A spin-4 Bose gas with collision energies 5, 4, 5, 0, 6: bounds for all particle numbers

N bosons of spin f = 4 share one spatial mode, so each has 9 states. With n_F the number of pairs of total spin F = 0, 2, 4, 6, 8,
H = 5 n₀ + 4 n₂ + 5 n₄ + 6 n₈.
Bound the ground-state energy E_N for every N, and the energy per pair e = lim 2E_N/N².

Bounds are rounded outwards (lower ones down, upper ones up). Gaps and percentages come from the printed numbers, and pair fractions are rounded to sum to 1.

The energy per pair is linear in the fractions x_F of pairs with each F, and any condensate bounds it from above. In one Zeeman state the x_F are squared Clebsch–Gordan coefficients, and the energies are about 6 for |4⟩, 3.2 for |3⟩, 4.158 for |2⟩, 4.115 for |1⟩ and 4.226 for |0⟩. The lowest has x = (0, 0, 0, 7/15, 8/15). Among all superpositions of two Zeeman states, the following have the two lowest interior minima. The state √p |3⟩ + √(1 − p) |−2⟩ has (16/5) p² + (2973/715) (1 − p)² + (9008/2145) p(1 − p), which is at most 2.817 at p = 0.652. The state √p |3⟩ + √(1 − p) |−1⟩ has at most (16/5) p² + 4.1146 (1 − p)² + (604/143) p(1 − p), which is at most 2.817 at p = 0.648. Varying all 9 amplitudes gives e ≤ 2.797, with x ≈ (0, 0.1365, 0.0370, 0.4822, 0.3443).

For k = 1, …, 8, the rank-k multipole's square, N + 2 Σ R_k(F) n_F with the 6j symbol R_k(F) = 9{4 4 F; 4 4 k}, isn't negative. So G_k = Σ R_k(F) x_F ≥ −1/(N − 1), which tends to 0. Minimizing over the x_F under such conditions bounds e from below. Start from e ≥ 0 at x₆ = 1, and each time impose the violated one that gains most. Bounds come from the unrounded minima.
1. G₂ = (1540 x₀ + 883 x₂ − 230 x₄ − 791 x₆ + 784 x₈)/1540 is −0.514 there. Imposing G₂ ≥ 0 gives e ≥ 1.696, at x₀ = 113/333 and x₆ = 220/333. In its place, G₃ (which was −0.15) would give 1.229.
2. G₃ = (−770 x₀ − 167 x₂ + 365 x₄ − 119 x₆ + 196 x₈)/770 is −0.441 there. Imposing G₃ ≥ 0 gives e ≥ 2.769, at x₂ ≈ 0.103, x₆ ≈ 0.504 and x₈ ≈ 0.393. In its place, G₁ (which was −0.31) would give 2.246, G₇ (which was −0.30) would give 1.826 and G₅ (which was −0.061) would give 1.720.
All 8 now hold. As Σ x_F = 1,
5 x₀ + 4 x₂ + 5 x₄ + 6 x₈ = 4418/1595 + (344/87) G₂ + (416/87) G₃ + (4877/1595) x₀ + (241/435) x₄,
so for every N, (4418/1595) N(N − 1) − (760/87) N ≤ 2E_N ≤ 2.797 N(N − 1).

Unrounded, the best condensate has G₁ ≈ 0.17, G₂ ≈ 0.00031, G₃ ≈ 0.0011, G₄ ≈ 0.18, G₅ ≈ 0.26, G₆ ≈ 0.047, G₇ ≈ 0.075, G₈ ≈ 0.076. With its energy rounded up to 2.797, the excess of 0.028 over 2.769 comes from the certificate's terms (multiplier times value in the unrounded state), led by (241/435)·0.0370 for x₄ (73%), (416/87)·0.00107 for G₃ (18%) and (344/87)·0.000314 for G₂ (4%). The other 5% is rounding.

Any q of the bosons have at least the q-particle ground energy, so that energy per pair also bounds e. It can be taken for the plain H, or after subtracting the best multiples of the G_k.
q | levels | e ≥, plain | e ≥, with G_k | gap | time
2 | 5 | 0.000 | 2.769 | 2.7% | 1 ms
3 | 13 | 1.262 | 2.769 | 2.7% | 90 ms
4 | 33 | 1.731 | 2.769 | 2.7% | 0.2 s
6 | 151 | 2.131 | 2.773 | 2.3% | 0.3 s
8 | 526 | 2.315 | 2.775 | 2.1% | 1 s
Gaps are shares of 172/45 − 2.797, the gain over the mean pair energy. So 2.775 ≤ e ≤ 2.797, with the lower bound from the row q = 8, whose own certificate isn't printed. With the energy capped at that upper bound, the linear program proves that the optimal condensate has x₀ ≤ 0.009 and a spin per boson, √(20 G₁), of 1.62 to 2.36.

At finite N, the bounds on E_N are:
N | ≥ (same certificate) | ≥ (linear program at this N) | ≤ (diagonalization) | ≤ (condensate)
6 | 15.3 | 17.0 | 32.0 | 42.0
8 | 42.6 | 42.6 | 64.9 | 78.4
9 | 60.4 | 60.4 | 85.7 | 100.7
12 | 130.4 | 130.4 | 164.5 | 184.7
16 | 262.5 | 262.5 | 308.4 | 335.7